A quantum dot of twelve unit cubes in two layers

Layer 1:
· A · ·
B C D ·
E F G H

Layer 2:
· · · ·
· I J ·
· K L ·

Layers are stacked along z, with x to the right and y up the page. Bound the lowest eigenvalue λ of the continuum −∇² in the union of A to L, with ψ = 0 on its surface. How much does λ rise when one cube is removed?

Bounds, including those on each rise, are rounded outwards (lower ones down, upper ones up). Gaps and rises come from the printed bounds.

Enlarging the dot lowers λ, so the enclosing 4×3×2 box gives λ ≥ π²(1/16 + 1/9 + 1/4) ≥ 4.180. The ball of the same volume 12, with a radius just under 1.4203, lies lower too (Faber–Krahn), so λ ≥ π²/1.4203² ≥ 4.892. Along a wall-to-wall chord of length ℓ, the kinetic energy is at least π²/ℓ² per unit probability. Summed over the axis-parallel chords through a point, 1/ℓ² is 1/16 + 1/9 + 1/4 = 61/144 in F; 1/9 + 1/9 + 1/4 = 17/36 in C; 1/16 + 1/4 + 1/4 = 9/16 in G; 1/9 + 1/4 + 1/4 = 11/18 in D; 1/4 + 1/4 + 1/4 = 3/4 in I, J, K and L; 1/16 + 1/4 + 1 = 21/16 in E; and no less in A, B and H. So λ ≥ 61π²/144 ≥ 4.180.

A plane section, which costs at least its own lowest level (certified separately), can replace two of the chords. Each cube then pays for its section and for the chord normal to it.

normal | sections and their lower bounds | a cheapest cube | λ ≥
x | ACFIK 4.69; DGJL 4.93; BE 12.33; H 19.73 | F: 4.69 + π²/16 | 5.30
y | EFGHKL 4.48; BCDIJ 4.69; A 19.73 | F: 4.48 + π²/9 | 5.57
z | ABCDEFGH 3.21; IJKL 4.93 | C: 3.21 + π²/4 | 5.67

The inscribed 2×2×2 box CDFGIJKL gives λ ≤ 3π²/4 ≤ 7.403. A better trial state mixes the normalized ground states of two boxes, each extended by zero: u₁ on CDFGIJKL (2×2×2, level 7.403) and u₂ on BCDEFG (3×2×1, level 13.44). Where they overlap, (∫uᵢuⱼ, ∫∇uᵢ·∇uⱼ) is (0.486, 2.94) for u₁u₂. These are rounded to the safe side, and ψ = 10u₁ + u₂ has ∫ψ² ≥ 110.72 and ∫|∇ψ|² ≤ 812.54, so λ ≤ 7.339.

Hersch's method gives each shared face its own number p, and adds p∫ψ² over that face to the energy on one side and −p∫ψ² on the other, which changes nothing in total. Each cube then separates into intervals with these Robin coefficients at their ends (∞ at walls), and λ is at least the lowest cube's level. The table gives each interval's two coefficients and its ground state, with rounded constants and coordinates measured within the cube, and adds up the exact levels, each rounded down.

cube | x ends: ground state | y | z | level ≥
A | (∞, ∞): sin(πx) | (−3.6, ∞): sinh(3.59(1−y)) | (∞, ∞): sin(πz) | 9.86 − 12.93 + 9.86 = 6.79
B | (∞, −2.4): sinh(2.36x) | (0.2, ∞): sin(1.69(1−y)) | (∞, ∞): sin(πz) | −5.56 + 2.85 + 9.86 = 7.15
C | (2.4, 0.3): sin(1.30x + 0.50) | (0.1, 3.6): sin(1.30(1−y) + 0.35) | (∞, 0.5): sin(1.84z) | 1.69 + 1.69 + 3.37 = 6.75
D | (−0.3, ∞): sin(1.35(1−x)) | (−0.1, ∞): sin(1.50(1−y)) | (∞, 0.1): sin(1.63z) | 1.82 + 2.26 + 2.66 = 6.74
E | (∞, −2.3): sinh(2.25x) | (∞, −0.2): sin(1.43y) | (∞, ∞): sin(πz) | −5.06 + 2.05 + 9.86 = 6.85
F | (2.3, 0.2): sin(1.24x + 0.49) | (∞, −0.1): sin(1.50y) | (∞, 0.3): sin(1.74z) | 1.53 + 2.26 + 3.03 = 6.82
G | (−0.2, 3.6): sin(1.09(1−x) + 0.30) | (∞, 0.1): sin(1.63y) | (∞, 0.2): sin(1.69z) | 1.19 + 2.66 + 2.85 = 6.70
H | (−3.6, ∞): sinh(3.59(1−x)) | (∞, ∞): sin(πy) | (∞, ∞): sin(πz) | −12.93 + 9.86 + 9.86 = 6.79
I | (∞, 0.2): sin(1.69x) | (0.1, ∞): sin(1.63(1−y)) | (−0.5, ∞): sin(1.17(1−z)) | 2.85 + 2.66 + 1.35 = 6.86
J | (−0.2, ∞): sin(1.43(1−x)) | (0, ∞): cos(πy/2) | (−0.1, ∞): sin(1.50(1−z)) | 2.05 + 2.46 + 2.26 = 6.77
K | (∞, 0.1): sin(1.63x) | (∞, −0.1): sin(1.50y) | (−0.3, ∞): sin(1.35(1−z)) | 2.66 + 2.26 + 1.82 = 6.74
L | (−0.1, ∞): sin(1.50(1−x)) | (∞, 0): sin(πy/2) | (−0.2, ∞): sin(1.43(1−z)) | 2.26 + 2.46 + 2.05 = 6.77

Hence λ ≥ 6.70, set by G, which beats the planes' 5.67. Subdividing tightens this. Each row below uses the optimal p on its grid for the lower bound, and Rayleigh–Ritz with piecewise triquadratic functions for the upper one. Graded parts grow as 1:3:5 from both ends.

parts per side | numbers p | functions | lower | upper | gap/upper | time
1 | 17 | 37 | 6.78 | 7.15 | 5.2% | 8 ms
2 equal | 212 | 499 | 6.87 | 7.06 | 2.7% | 30 ms
4 equal | 2000 | 4999 | 6.952 | 7.038 | 1.2% | 0.4 s
4 graded | 2000 | 4999 | 6.975 | 7.032 | 0.81% | 0.6 s
6 graded | 7092 | 18107 | 6.999 | 7.029 | 0.43% | 4.4 s

Removing a cube can only raise λ. The same method encloses the new level, here for seven of the cubes, favouring the well-occupied ones, beside the (uncertified) probability that each held before. Rises are measured from [6.999, 7.029].

removed | probability | lower | upper | rise
C, which cuts off A | 16% | 10.09 | 10.35 | 43% to 48%
E | 0.5% | 7.147 | 7.194 | 1.6% to 2.8%
F | 14% | 10.00 | 10.29 | 42% to 48%
G, which cuts off H | 12% | 9.40 | 9.71 | 33% to 39%
I | 12% | 9.79 | 10.05 | 39% to 44%
K | 11% | 9.63 | 9.92 | 37% to 42%
L | 11% | 9.16 | 9.42 | 30% to 35%